Rydberg blockade on a 12-site fragment of the face-centred cubic lattice, at detuning Δ = 1.5

Among 12 atoms, the blockaded pairs are 1–3, 1–6, 2–5, 2–7, 3–6, 3–8, 3–10, 4–6, 4–7, 4–10, 4–11, 4–12, 5–7, 5–9, 5–11, 6–10, 6–12, 7–11, 7–12, 8–10, 9–11, 10–12, 11–12. No such pair may be doubly excited. In units of half the Rabi frequency, H = −Σ σˣᵢ − Δk on the allowed configurations, where k counts excited atoms and Δ = 1.5. Bound the lowest energy E₀.

Bounds, including those on Hψ/ψ, ⟨k⟩ and the cliques' levels, are rounded outwards (lower ones down, upper ones up). Widths come from the printed bounds.

Keeping the blockade only inside the cliques {1,3}, {2,5,7}, {4,6,10,12}, {8}, {9,11} enlarges the space, which can only lower the energy. Each clique is then a superatom whose drive grows as √size, with lowest level −(1.5 + √(2.25 + 4×4))/2 > −2.887, −(1.5 + √(2.25 + 4×3))/2 > −2.638, −(1.5 + √(2.25 + 4×2))/2 > −2.351 and −(1.5 + √(2.25 + 4×1))/2 = −2, so E₀ ≥ −2.887 − 2.638 − 2×2.351 − 2 = −12.227.

Off-diagonal elements are ≤ 0, so E₀ ≥ min Hψ/ψ for any ψ > 0 (Barta). The N(k) configurations with k excitations leave at most F(k) atoms free to be excited. Take ψ = 1.03ᵏ. Then Hψ/ψ (last column) is lowest for an excited set that leaves the most free:
k | N | such a set | its free atoms | F | −k/1.03 − 1.5k − 1.03F ≥
0 | 1 | {} | {1…12} | 12 | −12.36
1 | 12 | {1} | {2,4,5,7…12} | 9 | −11.75
2 | 43 | {1,8} | {2,4,5,7,9,11,12} | 7 | −12.16
3 | 52 | {1,2,8} | {4,9,11,12} | 4 | −11.54
4 | 21 | {1,2,8,9} | {4,12} | 2 | −11.95
5 | 2 | {1,2,4,8,9} | {} | 0 | −12.36
So this ψ gives E₀ ≥ −12.36. From above, ψ = 1.5ᵏ weights the rows by N×2.25ᵏ ≈ 1, 27, 218, 592, 538, 115. The unrounded weights give ⟨k⟩ ≥ 3.331, so E₀ ≤ −(1.5 + 2/1.5)⟨k⟩ ≤ −9.43.

Now let ψ be any function of k. Barta gives E₀ ≥ −11.91 if every ratio r(k) = ψ(k+1)/ψ(k) has F(k)r(k) ≤ 11.91 − 1.5k − k/r(k−1). Rounding each down:
  r(0) = 11.91/12 → 0.992
  r(1) = (11.91 − 1.5 − 1/0.992)/9 → 1.044
  r(2) = (11.91 − 3 − 2/1.044)/7 → 0.999
  r(3) = (11.91 − 4.5 − 3/0.999)/4 → 1.101
  r(4) = (11.91 − 6 − 4/1.101)/2 → 1.138
and finally 11.91 − 7.5 − 5/1.138 ≈ 0.016 ≥ 0. This is a tridiagonal eigenproblem with squared off-diagonals (k+1)F(k) = 12, 18, 21, 16, 10. Rayleigh's upper bound replaces F(k) by its mean (k+1)N(k+1)/N(k), giving 12, 2²×43/12 ≈ 14.3, 3²×52/43 ≈ 10.9, 4²×21/52 ≈ 6.46, 5²×2/21 ≈ 2.38.

Or each excited atom brings its own factor:
atoms | neighbours | factor | true occupation ≈
1, 2, 8, 9 | 1: {3,6} | 1.53 | 0.75
3, 5 | 3: {1,6,8,10} | 0.36 | 0.01
4, 12 | 4: {6,7,10,11,12} | 1.05 | 0.33
6, 7, 10, 11 | 6: {1,3,4,10,12} | 0.53 | 0.01
Of the 131 configurations, none is worse than the first of these three:
  {6,7,8,9} excited, none free: −6 − 2/0.53 − 2/1.53 ≥ −11.081
  {1,2,4,8,9} excited, none free: −7.5 − 4/1.53 − 1/1.05 ≥ −11.067
  none excited, all free: −4×1.53 − 2×0.36 − 2×1.05 − 4×0.53 ≥ −11.060
So E₀ ≥ −11.081, against −12.36 with one factor.

Barta's and Rayleigh's bounds, each optimized separately, with parameters counted after symmetry and widths relative to the 2.9828 that driving provably gains below −7.5:
  ψ(k), from the two tridiagonal eigenvalues (5 parameters): [−11.9054, −9.5806], 78%
  a factor per excited atom (4 parameters): [−11.0651, −10.4753], 20%
  × a function of k (8 parameters): [−10.6467, −10.4790], 5.6%
  × a factor per free atom (11 parameters): [−10.5158, −10.4823], 1.1%
  × second-neighbour pair factors (13 parameters): [−10.5023, −10.4825], 0.66%
  eigenvector (all 131 configurations): [−10.4829, −10.4828]

Elsewhere ψ(k) gives [−2.61, −2.42] at Δ = −4, [−7.45, −5.93] at Δ = 0, [−13.76, −11.45] at Δ = 2 and [−100.50, −100.11] at Δ = 20. For large Δ the ends approach −5Δ − 10/Δ and −5Δ − 2.38/Δ.